The order of the low levels of two electrons on charges 2 and 3/2 at R = 1.25 bohr

Two electrons move in the continuum around fixed point charges: X(1) and X(2) are a distance R apart, where R = 1.25. In atomic units Ĥ = h₁ + h₂ + 1/r₁₂, with h = −∇²/2 − 2/r_X(1) − (3/2)/r_X(2). Energies omit the Coulomb energy among the centres, 3/1.25 = 2.4. The point group is C∞v, of whose rotations about the z axis only multiples of 45° are used to sort the states. Levels are numbered 1¹Σ⁺, 2¹Σ⁺, … in each sector. How much of their order can be proved?

Bounds are rounded outwards (lower ones down, upper ones up). Gaps come from the printed numbers.

The states of h below −0.3 are counted by the eigenvalues above 1 of its Birman–Schwinger kernel. Expanding that in 1300 Sturmians, with a bound on the rest, shows that eigenvalue number 31 is at most 0.938, so there are only 30: 10×σ + 6×π + 3×δ + φ. Gaussian orbitals |i⟩ approximate those, and 2×π + 3×σ more allow for correlation. Bounds on their residuals prove h ≥ Σ eᵢ|i⟩⟨i| − 0.3(1 − P), where P projects on all 37. These are the main ones used below, with their radius about the centre of charge, their mean inverse distance from each kind of centre (which shows where they sit) and their e:

orbital | √⟨r²⟩ | ⟨1/r_X(1)⟩ | ⟨1/r_X(2)⟩ | e
1σ | 0.896 | 1.83 | 1.10 | −3.337
2σ | 1.29 | 1.09 | 1.43 | −2.034
1π | 1.87 | 0.67 | 0.63 | −1.293
3σ | 2.58 | 0.59 | 0.48 | −1.092
4σ | 3.4 | 0.42 | 0.47 | −0.777
5σ | 2.9 | 0.45 | 0.46 | −0.731
2π | 3.1 | 0.40 | 0.41 | −0.696
1δ | 3.4 | 0.36 | 0.35 | −0.648
3π | 4.3 | 0.33 | 0.31 | −0.609
6σ | 5.2 | 0.29 | 0.26 | −0.539

Without repulsion a configuration has its bare energy, the sum of its e. A state with an electron outside P is only known to lie above −3.337 − 0.3 = −3.637, a ceiling on every bound from these orbitals. Bazley's projection restores part of the repulsion: by Cauchy–Schwarz, 1/r₁₂ is at least the operator that is (Q r₁₂ Q)⁻¹ on a set Q of configurations and 0 elsewhere, so that replacement lowers every level. Here Q holds all 1369 products, and the true Ĥ in the same space gives upper bounds (43 s). Each gap is relative to the level's distance below the one-electron ion at −3.336.

level | leading configuration (uncertified) | its bare energy | lower | upper | gap
1¹Σ⁺ | (1σ)² 95% | −3.337 − 3.337 = −6.674 | −5.652 | −5.590 | 2.8%
1³Σ⁺ | 1σ 2σ 98% | −3.337 − 2.034 = −5.371 | −4.730 | −4.717 | 0.94%
2¹Σ⁺ | 1σ 2σ 88% | −3.337 − 2.034 = −5.371 | −4.439 | −4.369 | 6.8%
1³Π | 1σ 1π 94% | −3.337 − 1.293 = −4.630 | −4.095 | −4.082 | 1.7%
1¹Π | 1σ 1π 86% | −3.337 − 1.293 = −4.630 | −4.040 | −4.012 | 4.1%
2³Σ⁺ | 1σ 3σ 94% | −3.337 − 1.092 = −4.429 | −4.007 | −3.999 | 1.2%
3¹Σ⁺ | 1σ 3σ 84% | −3.337 − 1.092 = −4.429 | −3.965 | −3.945 | 3.3%
3³Σ⁺ | 1σ 4σ 87% | −3.337 − 0.777 = −4.114 | −3.791 | −3.781 | 2.2%
4¹Σ⁺ | 1σ 4σ 70% | −3.337 − 0.777 = −4.114 | −3.765 | −3.741 | 5.9%
4³Σ⁺ | 1σ 5σ 78% | −3.337 − 0.731 = −4.068 | −3.711 | −3.700 | 3.0%
5¹Σ⁺ | 1σ 5σ 76% | −3.337 − 0.731 = −4.068 | −3.710 | −3.698 | 3.3%
2³Π | 1σ 2π 80% | −3.337 − 0.696 = −4.033 | −3.699 | −3.690 | 2.5%
2¹Π | 1σ 2π 79% | −3.337 − 0.696 = −4.033 | −3.698 | −3.688 | 2.8%
1³Δ | 1σ 1δ 80% | −3.337 − 0.648 = −3.985 | −3.681 | −3.670 | 3.3%
1¹Δ | 1σ 1δ 79% | −3.337 − 0.648 = −3.985 | −3.681 | −3.668 | 3.9%
3³Π | 1σ 3π 76% | −3.337 − 0.609 = −3.946 | −3.677 | −3.667 | 3.0%
3¹Π | 1σ 3π 61% | −3.337 − 0.609 = −3.946 | −3.663 | −3.649 | 4.5%
5³Σ⁺ | 1σ 6σ 77% | −3.337 − 0.539 = −3.876 | −3.648 | −3.641 | 2.3%

The same calculation puts every other level at −3.637 or above, so exactly 5·1 + 4·2 + 5·3 + 4·6 = 52 states lie lower, counting each level's spin and spatial degeneracy. The proved order is 1¹Σ⁺ < 1³Σ⁺ < 2¹Σ⁺ < 1³Π < 1¹Π < 2³Σ⁺ < 3¹Σ⁺ < 3³Σ⁺ < 4¹Σ⁺ < {4³Σ⁺, 5¹Σ⁺, 2³Π, 2¹Π} < {1³Δ, 1¹Δ, 3³Π} < 3¹Π < 5³Σ⁺, with chains of overlapping enclosures in braces. Within braces, 4³Σ⁺ lies below 2³Π and 2¹Π.

Separate Temple–Lehmann bounds with correlated Gaussians narrow 1¹Σ⁺ to [−5.59589455, −5.59588930], 1³Σ⁺ to [−4.7185266, −4.7185064], 2¹Σ⁺ to [−4.38033, −4.38007] and 1³Π to [−4.084570, −4.084395].

Where one configuration makes up at least half of both a triplet and a singlet of the same symmetry, the best of these enclosures test Hund's rule. The means are those of the pure configuration in each spin:

configuration | levels | ⟨r₁₂⟩ | ⟨1/r₁₂⟩ | singlet − triplet | lower level
1σ 2σ | 1³Σ⁺, 2¹Σ⁺ | 1.70, 1.24 | 0.676, 1.12 | [0.3381764, 0.3384566] | triplet
1σ 1π | 1³Π, 1¹Π | 2.01, 1.81 | 0.588, 0.719 | [0.044395, 0.072570] | triplet
1σ 3σ | 2³Σ⁺, 3¹Σ⁺ | 2.53, 2.48 | 0.461, 0.556 | [0.034, 0.062] | triplet
1σ 4σ | 3³Σ⁺, 4¹Σ⁺ | 3.34, 3.32 | 0.361, 0.408 | [0.016, 0.050] | triplet
1σ 5σ | 4³Σ⁺, 5¹Σ⁺ | 2.85, 2.84 | 0.423, 0.449 | [−0.010, 0.013] | undecided
1σ 2π | 2³Π, 2¹Π | 3.05, 3.04 | 0.391, 0.404 | [−0.008, 0.011] | undecided
1σ 1δ | 1³Δ, 1¹Δ | 3.29, 3.29 | 0.355, 0.360 | [−0.011, 0.013] | undecided
1σ 3π | 3³Π, 3¹Π | 4.11, 4.08 | 0.305, 0.337 | [0.004, 0.028] | triplet